Raising a lower bound with cutting planes, one fixed square at a time: the π electrons of the molecule CC(=O)OCl with its C2–O3 bond stretched to 1.40 Å

The molecule C₂H₃ClO₂ (SMILES CC(=O)OCl, with its heavy atoms numbered from the left), with its C2–O3 bond stretched from 1.19 to 1.40 Å. We keep 6 electrons in 4 delocalized RHF/6-31G orbitals, named by their main parts, and freeze the other 42. Filled in the mean field: 1 = p(C2) + p(O4) + p(Cl), 2 = p(C2) + p(O3) − p(Cl), 3 = p(C2) + p(O3) − p(O4) + p(Cl). Empty: 4 = p(C2) − p(O3).

Let a_p and b_p remove an up and a down electron from orbital p, and E_pq = a_p†a_q + b_p†b_q. Then H = Σ h_pq E_pq + ½ Σ (pq|rs) (E_pq E_rs − δ_qr E_ps) is defined by these rounded integrals, with h_pq = h_qp and (pq|rs) = (qp|rs) = (rs|pq). Any others are set to zero. That can drop small repulsion integrals, apart from their mean field, which we add to h. With that and the rounding, this H is only a model of the active space. Energies are in millihartree.
h11 = −2359, h22 = −1942, h33 = −1951, h44 = −1689, h12 = −48, h13 = 131, h14 = 84, h23 = 22, h24 = 13, h34 = −41
(11|11) = 562, (11|22) = 303, (11|33) = 321, (11|44) = 360, (22|22) = 402, (22|33) = 296, (22|44) = 264, (33|33) = 451, (33|44) = 393, (44|44) = 529
(12|12) = 53, (13|13) = 79, (14|14) = 54, (23|23) = 104, (24|24) = 36, (34|34) = 99
(11|12) = 54, (11|13) = −131, (11|14) = −70, (11|23) = −42, (11|24) = 6, (11|34) = 80, (22|12) = −54, (22|13) = 16, (22|14) = −7, (22|23) = −59, (22|24) = −13, (33|12) = 40, (33|13) = 16, (33|14) = −21, (33|23) = 94, (33|24) = −39, (33|34) = −84, (44|12) = 74, (44|13) = 3, (44|14) = 45, (44|23) = 88, (44|24) = 40, (44|34) = 10
(12|13) = −27, (12|14) = −3, (12|23) = 47, (12|24) = 8, (12|34) = 4, (13|14) = 43, (13|23) = 33, (13|24) = −3, (13|34) = −50, (14|23) = 16, (14|24) = 30, (14|34) = 8, (23|24) = −10, (23|34) = −63, (24|34) = 45

E₀ is the lowest energy of this finite-basis H for 6 electrons with total spin 0. ⟨H⟩ is linear in the moments γ_pq = ⟨E_pq⟩ and Γ(pq|rs) = ⟨E_pq E_rs⟩ − δ_qr γ_ps, the spin-free one- and two-electron reduced density matrices (RDMs). As H is real, we can take the state to be real, with γ_pq = γ_qp and Γ(pq|rs) = Γ(rs|pq) = Γ(qp|sr). Minimizing ⟨H⟩ over all values of the moments that meet a chosen set of necessary conditions is a semidefinite program, and gives a lower bound (the variational 2-RDM method, or bootstrap).

Our operators are the excitations E_pq, the triplet excitations M_pq = √6 b_p†a_q, the singlet pairs S_pq = b_q a_p + b_p a_q, the triplet pairs T_pq = √6 a_q a_p, the hole pairs S† and T†, and c_p = √2 a_p and c†. The square roots only clear fractions. Averaging a state over all directions of its spin leaves γ and Γ unchanged, so we always do so, for trial states too. Then γ and Γ determine the averages of our operators' products. Normal ordering gives
⟨E_pq†E_rs⟩ = δ_pr γ_qs + Γ(qp|rs)
⟨M_pq†M_rs⟩ = 3δ_pr γ_qs − Γ(qp|rs) − 2Γ(qs|rp)
⟨S_pq†S_rs⟩ = Γ(pr|qs) + Γ(ps|qr)
For holes, add 2δ_pq w_rs + 2δ_rs w_pq − δ_ps w_rq − δ_rq w_ps to each Γ(pq|rs), where w = δ − γ.

The N-representability conditions that we impose are:
- Sum rules, two for the number of electrons and one for the total spin: Σ γ_pp = 6, Σ_r Γ(pq|rr) = 5γ_pq and Σ_r Γ(pr|rq) = −γ_pq.
- Box bounds: 0 ≤ γ_pp ≤ 2, 0 ≤ Γ(pp|qq) ≤ 4, and any other γ is within ±1 and Γ within ±2.
- ⟨A†A⟩ ≥ 0 for each single operator A above.
- The square O†O has ⟨O†O⟩ ≥ 0 for every real combination O of the operators in a chosen basis, so that their moment matrix ⟨A†B⟩ is positive semidefinite. It has a block for each type of operator, and the constant 1 counts as type E. Complete blocks give the P (S, T), Q (S†, T†) and G (E, M) conditions. With only two holes, Q alone would already be exact.

This H is small enough to diagonalize, so we do that first. To make a trial state, we take the main kets of the exact lowest state, and optimize and round their amplitudes. This trial state, which we don't normalize, gives an upper bound. In its kets, pq creates the singlet pair a_p†b_q† + a_q†b_p†, and pp creates a_p†b_p†.
ψ = 100|11 22 33⟩ − 13|11 22 44⟩ + 6|11 23 44⟩ + 5|11 22 34⟩ − 4|11 33 44⟩ + 3|11 24 33⟩ + 3|12 33 44⟩ − 3|22 33 44⟩ + 2|13 22 44⟩
Its energy is U ≈ −7904.411, and its correlation energy, counted from its first ket, is 23. The orbitals hold 2.00, 1.99, 1.95 and 0.06 electrons. By the gap we mean U minus the lower bound, and by a gain or loss a rise or fall of the lower bound. We also solve with complete blocks beforehand, and use that bound and E₀ to judge our progress and decide when to stop.

We start with the operators that come nearest to annihilating ψ, those whose ⟨A†A⟩ in ψ is under 0.7 times its average over all states with this number and spin:
Block E: all but the constant, E11, E22, E33, E41, E42 and E43
Block M: all but M41, M42 and M43
Block S: S14, S24, S34, S44
Block S†: all but S44†
Block T: T14, T24, T34
Block c: c4
Block c†: all but c4†
The bound is then −8595.

Instead of enlarging the basis, we now add cutting planes: single conditions ⟨O†O⟩ ≥ 0, in which O has up to 4 terms with fixed coefficients. The most violated cut on a few operators is the lowest eigenvector of their moment matrix at the minimizer. We also try 1 − θ times that matrix plus θ times the trial state's, which favours an O that nearly annihilates ψ. The eigenvectors are scaled and rounded to integers.

If the square averages to −v at the minimizer and to s in ψ, then moving the minimizer a fraction v/(v + s) of the way to ψ satisfies the cut. So its gain has the ceiling gap × v/(v + s). At each step we search all the operators, in the basis or not, for small sets that give a violated cut, and shortlist up to ten by cheap estimates that use ψ. We make their cuts for θ = 0, 0.5, 0.8 and 0.95, and discard any that the minimizer satisfies. We try the rest by solving again, and keep the best. Those that we show or work through are picked afterwards: the winner, and a random sample that favours cuts from the same set. Choices are made before rounding, and ties or very near ties are broken arbitrarily. Gains, losses and computed bounds follow from the rounded gaps, so a very small gain or loss shows as zero. Moments, matrix entries, weights and other diagnostics are each rounded from unrounded values, so they can disagree in the last digits, or show as zero when small. Numbers are computed in floating point unless they are called proved. Proved bounds are rounded outwards, and the windows between them come from the printed numbers, as do percentages. By the minimizer we mean the optimal moments, taken near their analytic centre if they aren't unique.

The dual solution is a certificate: it writes ⟨H⟩ as the bound plus nonnegative terms, such as weighted squares. A term's slack is its value in ψ, so the slacks add up to the gap and show where the bound, or ψ, falls short. In a tight certificate, an operator's square can therefore have a large weight only if the operator nearly annihilates ψ. A certificate's split into squares isn't unique, so squares that we quote in different places can come from different splits.

Step 1. The gap is 691. We try 24 cuts, and show 7.
Terms with most slack, taking at most one from each block: 99(2 + Γ(34|34)) has 173; 90(2 + Γ(24|34)) has 170; 60(2 + Γ(14|24)) has 117.
The minimizer has Γ(14|14) = −2 (−0.06 in ψ; coefficient 54 in ⟨H⟩, counting every term with this moment) and Γ(34|34) = −2 (−0.25 in ψ; coefficient 99 in ⟨H⟩). For A = S11†, B = S33† and C = S44†,
⟨A†A⟩ = 4 − 4γ11 + 2Γ(11|11) = 0
⟨A†B⟩ = 2Γ(13|13) = 0, ⟨B†B⟩ = 4 − 4γ33 + 2Γ(33|33) = 0
⟨A†C⟩ = 2Γ(14|14) = −4, ⟨B†C⟩ = 2Γ(34|34) = −4, ⟨C†C⟩ = 4 − 4γ44 + 2Γ(44|44) = 4
In ψ, these entries are 0.00; 0.015, 0.07; −0.12, −0.50, 3.86.
θ | O | ⟨O†O⟩ | in ψ | ceiling | gain
0 | A + B + C | −12 | 2.7 | 564 | 162
0.8 | 2A + 2B + C | −28 | 1.8 | 649 | 189
0.95 | 4B + 3A + C | −52 | 0.6 | 683 | 241
0.95 | 6 E14 + 5 E24 + E41 + E42 | −84 | 2.1 | 674 | 230
0.95 | 5 M24 + 4 M14 − M42 − M43 | −204 | 5.3 | 674 | 194
0.95 | 5 M34 + 4 M24 − M42 − M43 | −204 | 2.0 | 684 | 324
0.5 | 2 S44 + S23 | −14 | 1.5 | 624 | 158
We keep the square of 5 M34 + 4 M24 − M42 − M43. To see why M34 and M43 go together, note that M34|11 22 44⟩ = −M43|11 22 33⟩. These kets have amplitudes −13 and 100 in ψ, so they cancel in M34 − 0.13 M43. Its square averages to 0.023 in ψ, against 0.12 for M34 alone.

Step 2. The gap is 367. We try 18 cuts, and show 8.
Slack in each block or other part of the certificate, leaving out any that rounds to zero: box bounds 353, single operators 4, E 2, M 2, cuts 3, S 1, S† 2.
Terms with most slack: 60(2 + Γ(14|24)) has 117; 54(2 + Γ(14|14)) has 105.
The minimizer has Γ(14|14) = −2 (−0.06 in ψ; coefficient 54 in ⟨H⟩) and Γ(14|24) = −2 (−0.06 in ψ; coefficient 60 in ⟨H⟩). For A = M14, B = M24 and C = M41,
⟨A†A⟩ = 3γ44 − 2Γ(11|44) − Γ(14|41) = 0
⟨A†B⟩ = −2Γ(12|44) − Γ(14|42) = 0, ⟨B†B⟩ = 3γ44 − 2Γ(22|44) − Γ(24|42) = 0
⟨A†C⟩ = −3Γ(14|14) = 6, ⟨B†C⟩ = −3Γ(14|24) = 6, ⟨C†C⟩ = 3γ11 − 2Γ(11|44) − Γ(14|41) = 6
In ψ, these entries are 0.013; 0.019, 0.035; 0.174, 0.174, 5.81.
θ | O | ⟨O†O⟩ | in ψ | ceiling | gain
0 | A + B − C | −18 | 5.2 | 285 | 162
0.8 | 2A + 2B − C | −42 | 4.8 | 329 | 189
0.95 | 7A + 4B − C | −126 | 4.2 | 355 | 162
0.95 | 5 E14 + 5 E34 + E41 + E43 | −76 | 1.9 | 358 | 61
0.95 | 6 M34 + 5 M14 − M41 − M43 | −252 | 4.7 | 360 | 62
0.95 | 6 S44 + S12 + S13 + S33 | −136 | 3.5 | 358 | 146
0.95 | 4 S11† + 4 S12† + 4 S13† + S44† | −92 | 1.8 | 360 | 159
0.95 | 5 S11† + 5 S12† + S44† | −76 | 1.9 | 358 | 206
We keep the square of 5 S11† + 5 S12† + S44†. Since S12† puts an electron into the nearly full orbital 1, it nearly annihilates ψ, and its square averages to only 0.0035 there.

Step 3. The gap is 161.4. We try 28 cuts, and show 9.
Slack by part: box bounds 143, single operators 4, E 2, M 1, cuts 9, S† 2.
Terms with most slack: 49(2 + Γ(34|34)) has 86; 16(2 + Γ(14|34)) has 31.
The minimizer has Γ(34|34) = −2 (−0.25 in ψ; coefficient 99 in ⟨H⟩). For A = M34 and B = M43,
⟨A†A⟩ = 3γ44 − 2Γ(33|44) − Γ(34|43) = 0
⟨A†B⟩ = −3Γ(34|34) = 6, ⟨B†B⟩ = 3γ33 − 2Γ(33|44) − Γ(34|43) = 6
In ψ, these entries are 0.12; 0.75, 5.80.
θ | O | ⟨O†O⟩ | in ψ | ceiling | gain
0 | 2A − B | −18 | 3.3 | 136 | 73.5
0.8 | 3A − B | −30 | 2.4 | 149 | 81.7
0.95 | 5A − B | −54 | 1.3 | 158 | 88.2
0.8 | 3 E34 + E43 | −10 | 0.9 | 148 | 81.7
0.8 | 3 M14 − 3 M24 + M41 − M42 | −128 | 12 | 148 | 14.3
0.5 | 2 S44 + S13 + S33 | −26 | 4.0 | 140 | 52.0
0.8 | 3 S44 + S33 | −20 | 1.9 | 147 | 81.7
0 | S12† + S13† + S33† + S44† | −20 | 2.6 | 143 | 42.0
0.95 | 5 S33† + 3 S13† + S44† | −60 | 0.3 | 161 | 93.4
We keep the square of 5 S33† + 3 S13† + S44†. Note that S33†|11 22 44⟩ = S44†|11 22 33⟩. These kets have amplitudes −13 and 100 in ψ, so they cancel in S33† + 0.13 S44†. Its square averages to 0 in ψ, against 0.065 for S33† alone.

Step 4. The gap is 68.0. We try 26 cuts, and show 7.
The minimizer has Γ(14|34) = 2 (−0.04 in ψ; coefficient 16 in ⟨H⟩) and Γ(14|24) = −2 (−0.06 in ψ; coefficient 60 in ⟨H⟩). For A = M14, B = M42 and C = M43,
⟨A†A⟩ = 3γ44 − 2Γ(11|44) − Γ(14|41) = 0
⟨A†B⟩ = −3Γ(14|24) = 6, ⟨B†B⟩ = 3γ22 − 2Γ(22|44) − Γ(24|42) = 6
⟨A†C⟩ = −3Γ(14|34) = −6, ⟨B†C⟩ = 3γ23 − 2Γ(23|44) − Γ(24|43) = 0, ⟨C†C⟩ = 3γ33 − 2Γ(33|44) − Γ(34|43) = 6
In ψ, these entries are 0.013; 0.17, 5.81; 0.12, −0.01, 5.80.
θ | O | ⟨O†O⟩ | in ψ | ceiling | gain
0 | 2A − B + C | −36 | 11 | 52 | 18.0
0.8 | 4A − B + C | −84 | 11 | 60 | 21.0
0.95 | 20A − 2B + C | −690 | 25 | 66 | 17.3
0.8 | 3 M14 − 3 M24 + M41 − M42 | −128 | 12 | 62 | 14.3
0.5 | 2 S44 + S12 − S13 | −28 | 4.3 | 59 | 21.0
0.8 | 2 S44 − S13 | −14 | 2.7 | 57 | 23.5
0.95 | 20 S13† − S44† | −156 | 7.6 | 65 | 26.1
We keep the square of 20 S13† − S44†. Since S13† puts an electron into the nearly full orbital 1, it nearly annihilates ψ, and its square averages to only 0.0015 there.

Step 5. The gap is 41.9. We try 28 cuts, and show 7.
Slack by part: box bounds 25.3, single operators 2.7, E 0.9, M 0.8, cuts 10.6, S 0.2, S† 1.0, T 0.2, c 0.1, c† 0.1.
The minimizer has Γ(24|24) = 2 (−0.08 in ψ; coefficient 36 in ⟨H⟩) and Γ(14|24) = −2 (−0.06 in ψ; coefficient 60 in ⟨H⟩). For A = S44, B = S12 and C = S22,
⟨A†A⟩ = 2Γ(44|44) = 0
⟨A†B⟩ = 2Γ(14|24) = −4, ⟨B†B⟩ = Γ(11|22) + Γ(12|21) = 2
⟨A†C⟩ = 2Γ(24|24) = 4, ⟨B†C⟩ = 2Γ(12|22) = 0, ⟨C†C⟩ = 2Γ(22|22) = 4
In ψ, these entries are 0.11; −0.116, 1.99; −0.154, −0.01, 3.95.
θ | O | ⟨O†O⟩ | in ψ | ceiling | gain
0 | 2A + B − C | −26 | 6.6 | 33 | 13.0
0.8 | 4A + 2B − C | −84 | 13 | 36 | 15.8
0.95 | 5A + B | −38 | 3.6 | 38 | 11.4
0 | E14 − E24 − E41 + E42 | −12 | 3.9 | 32 | 11.6
0.8 | 4 M14 − M42 | −42 | 4.6 | 38 | 10.5
0 | 2 S44 − S11 + S12 − S22 | −36 | 11 | 32 | 13.7
0.8 | 3 S12† − 2 S11† − 2 S22† + S44† | −50 | 4.3 | 39 | 15.2
We keep the square of 4 S44 + 2 S12 − S22.

Step 6. The gap is 26.11. We try 15 cuts, and show 7.
Terms with most slack: the square of S11† + S12† + 0.2 S44† with weight 67 has 5; the square of M34 + 0.8 M24 − 0.2 M42 − 0.2 M43 with weight 42 has 3.4.
The minimizer has Γ(24|34) = −0.98 (−0.12 in ψ; coefficient 90 in ⟨H⟩). For A = S44 and B = S23,
⟨A†A⟩ = 2Γ(44|44) = 0
⟨A†B⟩ = 2Γ(24|34) = −1.97, ⟨B†B⟩ = Γ(22|33) + Γ(23|32) = 2
In ψ, these entries are 0.113; −0.23, 1.96.
θ | O | ⟨O†O⟩ | in ψ | ceiling | gain
0 | 2A + B | −5.9 | 1.5 | 20.8 | 1.65
0.8 | 3A + B | −10 | 1.6 | 22.5 | 1.84
0.95 | 5A + B | −18 | 2.5 | 22.9 | 1.99
0.5 | 2 E34 + 1 | −3.0 | 1.5 | 17.4 | 3.00
0.5 | 2 M24 + M42 | −18 | 6.9 | 18.9 | 1.50
0.8 | 10 M44 + M43 | −54 | 14 | 20.7 | 3.60
0.8 | 11 S34† − S44† | −40 | 9.3 | 21.2 | 3.64
We keep the square of 11 S34† − S44†.

Step 7. The gap is 22.47. We try 13 cuts, and show 5.
Slack by part: box bounds 3.0, single operators 2.5, E 0.9, M 0.7, cuts 13.9, S 0.2, S† 1.0, T 0.1, c 0.1, c† 0.1.
The minimizer has Γ(24|24) = 2 (−0.08 in ψ; coefficient 36 in ⟨H⟩). For A = E24 and B = E42,
⟨A†A⟩ = γ44 + Γ(24|42) = 0
⟨A†B⟩ = Γ(24|24) = 2, ⟨B†B⟩ = γ22 + Γ(24|42) = 2
In ψ, these entries are 0.015; −0.08, 1.94.
θ | O | ⟨O†O⟩ | in ψ | ceiling | gain
0 | 2A − B | −6.0 | 2.3 | 16.2 | 1.50
0.8 | 5A − B | −18 | 3.1 | 19.2 | 1.80
0.95 | 5 S44 + S23 | −18 | 2.5 | 19.7 | 1.98
0.5 | 2 S44 + S23 | −5.9 | 1.5 | 17.9 | 1.65
0.5 | 2 S22† − S44† | −12 | 4.5 | 16.3 | 1.50
We keep the square of 5 S44 + S23.

Step 8. The gap is 20.49. We try 21 cuts, and show 7.
The minimizer has Γ(44|44) = 0 (0.06 in ψ). For A = S44 and B = S33,
⟨A†A⟩ = 2Γ(44|44) = 0
⟨A†B⟩ = 2Γ(34|34) = −0.46, ⟨B†B⟩ = 2Γ(33|33) = 4
In ψ, these entries are 0.113; −0.50, 3.88.
θ | O | ⟨O†O⟩ | in ψ | ceiling | gain
0 | 8A + B | −3.4 | 3.1 | 10.7 | 2.48
0.5 | 7A + B | −2.4 | 2.4 | 10.2 | 2.06
0.5 | 8 M14 − 5 M24 + M41 − M42 | −25 | 12 | 13.8 | 1.21
0 | 8 M34 − M43 | −5.0 | 1.5 | 15.8 | 2.48
0.5 | 4 S44 + S12 | −3.9 | 2.9 | 11.8 | 1.47
0.95 | 6 S12† + 6 S33† + S44† | −10 | <0.1 | 20.5 | 2.60
0.95 | 8 S33† + S44† | −3.4 | 0.01 | 20.4 | 2.48
We keep the square of 6 S12† + 6 S33† + S44†.

Step 9. The gap is 17.89. We try 17 cuts, and show 7.
The minimizer has γ44 = 0 (0.06 in ψ) and Γ(14|14) = −0.26 (−0.06 in ψ; coefficient 54 in ⟨H⟩). For A = E14 and B = E41,
⟨A†A⟩ = γ44 + Γ(14|41) = 0
⟨A†B⟩ = Γ(14|14) = −0.263, ⟨B†B⟩ = γ11 + Γ(14|41) = 2
In ψ, these entries are 0.0042; −0.058, 1.94.
θ | O | ⟨O†O⟩ | in ψ | ceiling | gain
0 | 7A + B | −1.7 | 1.3 | 10.1 | 2.57
0.5 | 10A + B | −3.3 | 1.2 | 13.1 | 3.48
0.8 | 16A + B | −6.4 | 1.2 | 15.1 | 4.28
0.95 | 23A + B | −10 | 1.5 | 15.6 | 4.69
0.95 | 23 M14 − M41 | −30 | 4.6 | 15.5 | 4.69
0.95 | 7 M34 − M43 | −3.7 | 1.2 | 13.5 | 1.86
0.5 | 9 S44 + S11 + S33 | −10 | 5.9 | 11.3 | 2.89
We keep the square of 23 E14 + E41. Note that E14|22 33 44⟩ = E41|11 22 33⟩. These kets have amplitudes −3 and 100 in ψ, so they cancel in E14 + 0.03 E41. Its square averages to 0.0025 in ψ, against 0.0042 for E14 alone.

Step 10. The gap is 13.20. We try 26 cuts, and show 6.
Slack by part: box bounds 0.2, single operators 0.8, E 0.6, cuts 9.3, M 0.9, S 0.1, S† 1.3.
Terms with most slack: the square of S11† + S12† + 0.2 S44† with weight 41 has 3.1; the square of M34 + 0.8 M24 − 0.2 M42 − 0.2 M43 with weight 38 has 3.1; the square of S11† − 0.98 S13† + 0.82 S23† − 0.7 S14† + … with weight 44 has 1.3.
The minimizer has Γ(14|34) = −0.32 (−0.04 in ψ; coefficient 16 in ⟨H⟩). For A = S13† and B = S44†,
⟨A†A⟩ = 2 − γ11 − γ33 + Γ(11|33) + Γ(13|31) = 0
⟨A†B⟩ = 2Γ(14|34) = −0.633, ⟨B†B⟩ = 4 − 4γ44 + 2Γ(44|44) = 4
In ψ, these entries are 0.00154; −0.077, 3.86.
θ | O | ⟨O†O⟩ | in ψ | ceiling | gain
0 | 6A + B | −3.6 | 3.0 | 7.2 | 0.18
0.5 | 9A + B | −7.4 | 2.6 | 9.8 | 0.25
0.8 | 17A + B | −18 | 1.7 | 12.1 | 0.31
0.95 | 31A + B | −35 | 0.6 | 13.0 | 0.35
0.8 | 16 E14 + E43 | −8.1 | 1.8 | 10.8 | 0.22
0 | 5 S13† + 2 S12† + S44† | −3.6 | 2.7 | 7.5 | 0.18
We keep the square of 31 S13† + S44†. Note that S13†|13 22 44⟩ = −S44†|11 22 33⟩. These kets have amplitudes 2 and 100 in ψ, so they cancel in S13† + 0.02 S44†. Its square averages to 0 in ψ, against 0.0015 for S13† alone.

Step 11. The gap is 12.85. We try 25 cuts, and show 8.
The minimizer has Γ(14|14) = −0.21 (−0.06 in ψ; coefficient 54 in ⟨H⟩). For A = S11† and B = S44†,
⟨A†A⟩ = 4 − 4γ11 + 2Γ(11|11) = 0.0013
⟨A†B⟩ = 2Γ(14|14) = −0.417, ⟨B†B⟩ = 4 − 4γ44 + 2Γ(44|44) = 3.96
In ψ, these entries are 0.0035; −0.116, 3.86.
θ | O | ⟨O†O⟩ | in ψ | ceiling | gain
0 | 8A + B | −2.6 | 2.2 | 7.0 | 1.85
0.5 | 12A + B | −5.9 | 1.6 | 10.1 | 3.04
0.8 | 19A + B | −11 | 0.7 | 12.1 | 3.92
0.95 | 27A + B | −18 | 0.1 | 12.8 | 4.14
0.8 | 18 M14 − M41 | −16 | 3.7 | 10.4 | 2.17
0 | 14 M34 + 8 M24 − 2 M43 − M42 | −20 | 2.2 | 11.6 | 2.51
0.5 | 16 M34 − 2 M43 − M42 | −14 | 0.6 | 12.3 | 1.31
0 | 5 S11† + 4 S33† + S44† | −3.0 | 0.42 | 11.3 | 2.04
We keep the square of 27 S11† + S44†. Note that S11†|22 33 44⟩ = S44†|11 22 33⟩. These kets have amplitudes −3 and 100 in ψ, so they cancel in S11† + 0.03 S44†. Its square averages to 0 in ψ, against 0.0035 for S11† alone.

Steps 12 to 19, showing only what we keep:
step | gap | θ | O | ⟨O†O⟩ | in ψ | ceiling | gain
12 | 8.71 | 0.95 | 11 S23† + 8 S11† + S44† | −9.0 | 0.04 | 8.7 | 0.69
13 | 8.02 | 0.95 | 19 S22† + S44† | −23 | 0.2 | 8.0 | 3.13
14 | 4.89 | 0 | 8 S33† + S44† | −3.4 | 0.01 | 4.9 | 2.04
15 | 2.848 | 0.5 | 7 S23† + 5 S33† + S44† | −2.0 | 0.02 | 2.82 | 1.359
16 | 1.489 | 0.95 | 25 S23† − 12 S34† + S44† | −10 | <0.1 | 1.49 | 0.624
17 | 0.865 | 0.95 | 25 S22† + S44† | −1.3 | 0 | 0.87 | 0.265
18 | 0.600 | 0 | 40 S13† + S44† | −0.92 | 0.15 | 0.52 | 0.088
19 | 0.512 | 0 | 35 S12† + S44† | −0.36 | 0.010 | 0.50 | 0.026

With 19 cuts, the bound is −7904.897 and the gap is 0.486. We stop here, because the gap meets our target of 0.495. We did try 10 more cuts, which would have gained up to 0.034, but we leave them out. These are the cuts' weights in the final certificate, and what each is now worth:
step | gain when added | weight now | loss if removed now
1 | 324 | 0 | 0.000
2 | 206 | 0 | 0.000
3 | 93.4 | 0 | 0.000
4 | 26.1 | 0 | 0.000
5 | 15.8 | 0 | 0.000
6 | 3.64 | 0 | 0.000
7 | 1.98 | 0 | 0.000
8 | 2.60 | 1.8 | 1.877
9 | 4.69 | 0 | 0.000
10 | 0.35 | 0 | 0.000
11 | 4.14 | 0.16 | 0.260
12 | 0.69 | 1.1 | 2.277
13 | 3.13 | 0.20 | 0.131
14 | 2.04 | 1.1 | 0.035
15 | 1.359 | 1.1 | 0.768
16 | 0.624 | 0.083 | 0.825
17 | 0.265 | 0.21 | 0.101
18 | 0.088 | 0.10 | 0.083
19 | 0.026 | 0.13 | 0.026
Putting the cuts' terms into the basis instead (7 more operators), so that the solver can choose the coefficients, leaves a gap of 0.342.

For comparison, we can always take the most violated cut that we find, with θ = 0. To offset the factors √6, we divide the violations in blocks M, T and T† by 3 before comparing them. That gives these cuts and gaps: 2 S44 + S12 + S13 + S23 → 552; 2 S44 − S13 + S23 + S33 → 375; 2 S44 + S12 + S22 + S33 → 320; 2 S44 − S12 + S13 + S33 → 232.1; 2 S44 + S11 + S22 → 227.6; 2 S44 + S11 + S33 → 140.1; 2 E34 + E11 + E43 → 137.2; 3 S44 + S22 + S23 + S33 → 124.8; 3 S44 + S11 + S12 → 109.3; 3 S44 + S12 + S33 → 102.2. After as many cuts, the search above had 12.85.

Completing every block, which gives all of P, Q and G, would leave a gap of 0.342. Adding the T1 and T2 conditions as well, ⟨O†O + OO†⟩ ≥ 0 for every cubic O, would leave 0.342.

The sum-of-squares certificate for the conditions that we chose, rounded to rational numbers and verified in exact arithmetic, proves E₀ ≥ −7904.897.

With the trial state, we have proved −7904.897 ≤ E₀ ≤ −7904.410, a window of 0.487, or 2.1% of ψ's correlation energy. Our earlier diagonalization gave E₀ ≈ −7904.752, so the lower bound is off by 0.145 and the upper by 0.342.